How a potential on C2 polarizes the rest of NHCHCHO

C₂H₃NO is the planar all-trans zigzag NH–CH–CH–O, numbered 1 to 4 in that order. Its chain bonds lie in the yz plane at ±30° to +y, with the even atoms towards +z, and all its angles are 120°, with the zigzag continued by the H on N1. It has N1–C2 = 1.27, C2–C3 = 1.49, C3–O4 = 1.21, N–H = 1.01 and C–H = 1.09 Å. Ĥ is the Coulomb Hamiltonian of 4 π electrons (26 more are frozen) in 4 orbitals: π₁² π₂² of Hartree–Fock (RHF) in cc-pVDZ, and the 2 virtual π combinations closest to the STO-3G space. Its rounded integrals define a finite-basis problem, not the continuum one. Energies are in Eh, with totals counted from E(RHF) = −206.772 Eh. The Fock levels are π₁ −0.555 (45% on O4), π₂ −0.453 (47% on N1), π₃ 0.156 and π₄ 0.335. Percentages are uncertified weights of orbitals on atoms and, below, of vectors in excitations i → a of the RHF determinant (only the largest are listed).

ψ is the lowest of 20 ¹A′ states (in Cs), with energy E₀. Let O_b be the number of π electrons on atom b, in Löwdin-orthogonalized projections of the valence STO-3G functions. Adding −εO_a to Ĥ, where a is C2, changes ⟨O_b⟩ by εR_b to first order. Bound R_b, first when b is O4. Bounds are rounded outwards. Widths are taken from the printed bounds; other table entries, intermediate steps and diagnostics use unrounded values.

As an exception, the self-response's ratio to the uncoupled one comes from the printed numbers. Its range is rounded outwards.

R_b = 2⟨f|K⁻¹|g⟩, where K = Ĥ − E₀, and f and g are the parts of O_aψ and O_bψ orthogonal to ψ. An untimed diagonalization, then verified, supplies ψ and the gap in K ⪰ Δ for each symmetry in which f has a part:
symmetry | states | lowest state | Δ | f consists of | ‖f‖ | ‖g‖ | ⟨f, g⟩
¹A′ | 19 | 25% π₁ → π₃ | 0.391 | 46% π₂ → π₄ and 21% π₁ → π₄ | 0.5677 | 0.5526 | −0.0003

For any x and y, with residuals r = f − Kx and s = g − Ky, J = ⟨f, y⟩ + ⟨x, s⟩ is off by ⟨r|K⁻¹|s⟩. As ‖2K⁻¹ − 1/Δ‖ ≤ 1/Δ, R_b lies in 2J + (⟨r, s⟩ ± ‖r‖‖s‖)/Δ (Barnsley–Robinson). With x = y = 0 this is (−0.0002886 ± 0.5677×0.5526)/0.391 ≈ [−0.81, 0.81]. Taking x = f/ω, with f's mean excitation energy ω = 0.577, and y likewise, gives −0.0013 + (0.003967 ± 0.07499×0.1108)/0.391 ≈ [−0.013, 0.031]. Later rows make J stationary in larger spaces: the span of O_cψ over all atoms c, or excitations of the determinant. Widths are relative to the uncertified R_b = 0.0135.
x and y | dimension | ms | 2J | centre shift | ± | R_b | relative width | R_a
x = y = 0 | 0 | 0.7 | 0 | −0.001 | 0.802 | [−0.81, 0.81] | 12000% | [0.00, 1.65]
x ∝ f, y ∝ g | 1 | 0.7 | −0.0013 | 0.0101 | 0.0212 | [−0.013, 0.031] | 326% | [1.116, 1.145]
span of all O_cψ | 3 | 1 | 0.0146 | −0.0007 | 0.0091 | [0.004, 0.024] | 148% | [1.1315, 1.1400]
singles | 4 | 1 | 0.029 | −0.02 | 0.213 | [−0.21, 0.23] | 3260% | [1.01, 1.40]
up to doubles | 14 | 0.9 | 0.02 | −0.011 | 0.162 | [−0.16, 0.18] | 2520% | [1.03, 1.38]
up to triples | 18 | 0.9 | 0.01569 | −0.00474 | 0.00474 | [0.0062, 0.0157] | 70% | [1.1340, 1.1381]

2J is no bound off the diagonal: it is too high in the row 'singles' and too low in 'x ∝ f, y ∝ g'. The 3 vectors made from the correlated ψ give an interval 17 times narrower than the 14 excitations of the determinant.

For all atoms, beside the uncertified sum over uncoupled RHF orbitals:
b | bonds from C2 | ⟨f, g⟩ | uncoupled | x ∝ f, y ∝ g | span of all O_cψ | up to triples | first of all the trial spaces to fix the sign
C2 | 0 | 0.3223 | 1.336 | [1.116, 1.145] | [1.1315, 1.1400] | [1.1340, 1.1381] | x ∝ f, y ∝ g
N1 | 1 | −0.2880 | −1.322 | [−1.080, −1.047] | [−1.0731, −1.0636] | [−1.0704, −1.0669] | x ∝ f, y ∝ g
C3 | 1 | −0.0340 | −0.032 | [−0.098, −0.058] | [−0.091, −0.072] | [−0.0829, −0.0739] | x ∝ f, y ∝ g
O4 | 2 | −0.0003 | 0.019 | [−0.013, 0.031] | [0.004, 0.024] | [0.0062, 0.0157] | span of all O_cψ

The signs provably alternate with the number of bonds. By the best bounds on R_a, the self-response is 0.84 to 0.86 times the uncoupled one.